Casimir bounds for Fe₆ as an octahedron

All 6 sites are Fe³⁺ (s = 5/2). H = Σ J Sᵢ·Sⱼ over 12 bonds (model values, cm⁻¹):
J = 20 on 1–3, 1–4, 1–5, 2–3, 2–5, 2–6, 3–4, 3–6, 4–5, 5–6
J = 10 on 1–2, 4–6
Bound E₀, the lowest of its 46,656 energies, by splitting H into solvable pieces.

Bounds are rounded outwards (lower ones down, upper ones up). Gaps, the slack and its shares come from the printed numbers.

If H is a sum of pieces, E₀ is at least the sum of their lowest eigenvalues. S(A) sums the spins on the sites A, so S(A)² = Σ s(s+1) + 2Σ Sᵢ·Sⱼ. Two such spins of sizes a and b, coupled to c (written a ⊗ b → c), have S(A)·S(B) = [c(c+1) − a(a+1) − b(b+1)]/2. Images are under the 8 symmetries generated by (3 5), (1 2)(4 6) and (1 4)(2 6).

Minimizing each bond, E₀ ≥ −2×10×(5/2)×(5/2 + 1) − 10×20×(5/2)×(5/2 + 1) = −1925. That would need S₁·S(2,3,4,5) = −4×8.75 = −35, below its minimum −27.5.

A star is a site with some of its neighbours. A linear program shares the couplings among stars:
  5 S₁·S(2,3,4,5) ≥ −5×(5/2)×(10 + 1) = −137.5; likewise S₂·S(1,3,5,6), S₄·S(1,3,5,6) and S₆·S(2,3,4,5)
  10 S₃·S(1,2,4,6) ≥ −10×(5/2)×(10 + 1) = −275; likewise S₅·S(1,2,4,6)
  5 S₁·S(3,4,5) ≥ −5×(5/2)×(15/2 + 1) = −106.25; likewise S₂·S(3,5,6), S₄·S(1,3,5) and S₆·S(2,3,5)
Pairs in several pieces get their full J: 2×5 = 10 on 1–2; 10 + 2×5 = 20 on 1–3; 4×5 = 20 on 1–4 (and pairs equivalent by symmetry). So E₀ ≥ −4×137.5 − 2×275 − 4×106.25 = −1525. No weights do better: ⟨Sᵢ·Sⱼ⟩ = −6.25 on 1–2, 4–6; −6.875 on 1–3, 1–5, 2–3, 2–5, 3–4, 3–6, 4–5, 5–6; −7.5 on 1–4, 2–6 obeys all such inequalities at this energy. But it makes S(1,3,4)² = 26.25 + 2×(−2×6.875 − 7.5) = −16.25, below its minimum 0.75.

Adding triangles:
  5 S₃·S(1,2,4,6) ≥ −5×(5/2)×(10 + 1) = −137.5; likewise S₅·S(1,2,4,6)
  2.5 S(1,2,3)² ≥ 2.5×(1/2)×(3/2) = 1.875; likewise S(1,2,5)², S(3,4,6)² and S(4,5,6)²
  5 S(1,3,4)² ≥ 5×(1/2)×(3/2) = 3.75; likewise S(1,4,5)², S(2,3,6)² and S(2,5,6)²
Pairs in several pieces get their full J: 2×5 = 10 on 1–2; 10 + 2×5 = 20 on 1–3; 2×10 = 20 on 1–4 (and pairs equivalent by symmetry). Subtract the squares' s(s+1) terms, 90×8.75 = 787.5. So E₀ ≥ −2×137.5 + 4×1.875 + 4×3.75 − 787.5 = −1040. Bicliques such as S(1,6)·S(2,3,4,5) gain nothing.

S(A)², S(B)² and S(A)·S(B) commute, so mixed pieces are solvable too, bonded or not:
  20 S₃·S(1,2,4,6) + (85/22) S(1,2,4,6)² is least at 5/2 ⊗ 6 → 7/2: 20×(−35/2) + (85/22)×42 = −2065/11 [2 images]
  −(60/11) S(1,4)·S(2,6) + (25/11) S(1,4)² + (25/11) S(2,6)² is least at 5 ⊗ 5 → 10: −(60/11)×25 + (25/11)×30 + (25/11)×30 = 0
  −10 S₁·S₆ ≥ −10×(5/2)×(5/2) = −125/2; likewise S₂·S₄
Pairs in several pieces get their full J: 2×85/11 − 60/11 = 10 on 1–2; 2×85/11 + 50/11 = 20 on 1–4; 2×85/11 − 60/11 − 10 = 0 on 1–6 (and pairs equivalent by symmetry). Subtract the squares' s(s+1) terms, 40×(35/4) = 350. So E₀ ≥ −2×2065/11 − 2×125/2 − 350 = −9355/11.

Any state's mean energy bounds E₀ from above. A collinear state with 3, 5 down frustrates 1–2, 1–4, 2–6, 4–6 and gives −8×125 + 2×62.5 + 2×125 = −625. In a coupled state Sᵢ acts as gᵢS(A) (projection theorem), with g = 1 at first. Joining A to B adds the energy K times the product S(A)·S(B), where K = Σ J gᵢgⱼ over the bonds between them:
  Align S(1,6) to 5: g = 1/2.
  Align S(2,4) to 5: g = 1/2.
  Align S(3,5) to 5: g = 1/2.
  S(1,6) with S(2,4), 5 ⊗ 5 → 6: product (42 − 30 − 30)/2 = −9, K = 2×10×(1/2)×(1/2) + 2×20×(1/2)×(1/2) = 15, energy −135; g scales by 1/2 and 1/2.
  S(1,2,4,6) with S(3,5), 6 ⊗ 5 → 1: product (2 − 42 − 30)/2 = −35, K = 8×20×(1/4)×(1/2) = 20, energy −700.
So E₀ ≤ −135 − 700 = −835, with S = 1.

method | certified E₀ | relative gap to −836.73
12 bonds | ≥ −1925.00 | 130%
+ 66 stars | ≥ −1525.00 | 82%
+ 8 triangles | ≥ −1040.00 | 24%
+ 30 bicliques | ≥ −1040.00 | 24%
5 pieces as above | ≥ −850.46 | 1.6%
best mixed pieces found (<0.1 s) | ≥ −850.18 | 1.6%
SDP, ⟨O†O⟩ ≥ 0 for O linear in the spins (5 moments, <0.1 s) | ≥ −991.67 | 19%
SDP, O quadratic (33 moments, <0.1 s) | ≥ −838.37 | 0.20%
collinear | ≤ −625.00 | 25%
coupled | ≤ −835.00 | 0.21%
diagonalization (blocks ≤ 609, 0.5 s) | −836.74 to −836.73 | 0

Uncertified ⟨Sᵢ·Sⱼ⟩, averaged over images, in the ground state (coupled state in brackets): −2.04 (−2.25) on 1–2, −4.38 (−4.38) on 1–3, −2.40 (−2.25) on 1–4. The last split's slack, −836.73 + 850.46 = 13.73, divides among its pieces by how far their means in that state (from unrounded correlations) exceed their minima:
piece | mean | minimum | share with images
−(60/11) S(1,4)·S(2,6) + (25/11) S(1,4)² + (25/11) S(2,6)² | 12.5 | 0 | 91%
−10 S₁·S₆ | −61.88 | −62.5 | 9%
20 S₃·S(1,2,4,6) + (85/22) S(1,2,4,6)² | −2065/11 | −2065/11 | 0%

Diagonalization finds S = 1 for the ground state. It puts other total spins, led by 2, above −831.01, so at least 5.72 cm⁻¹ higher.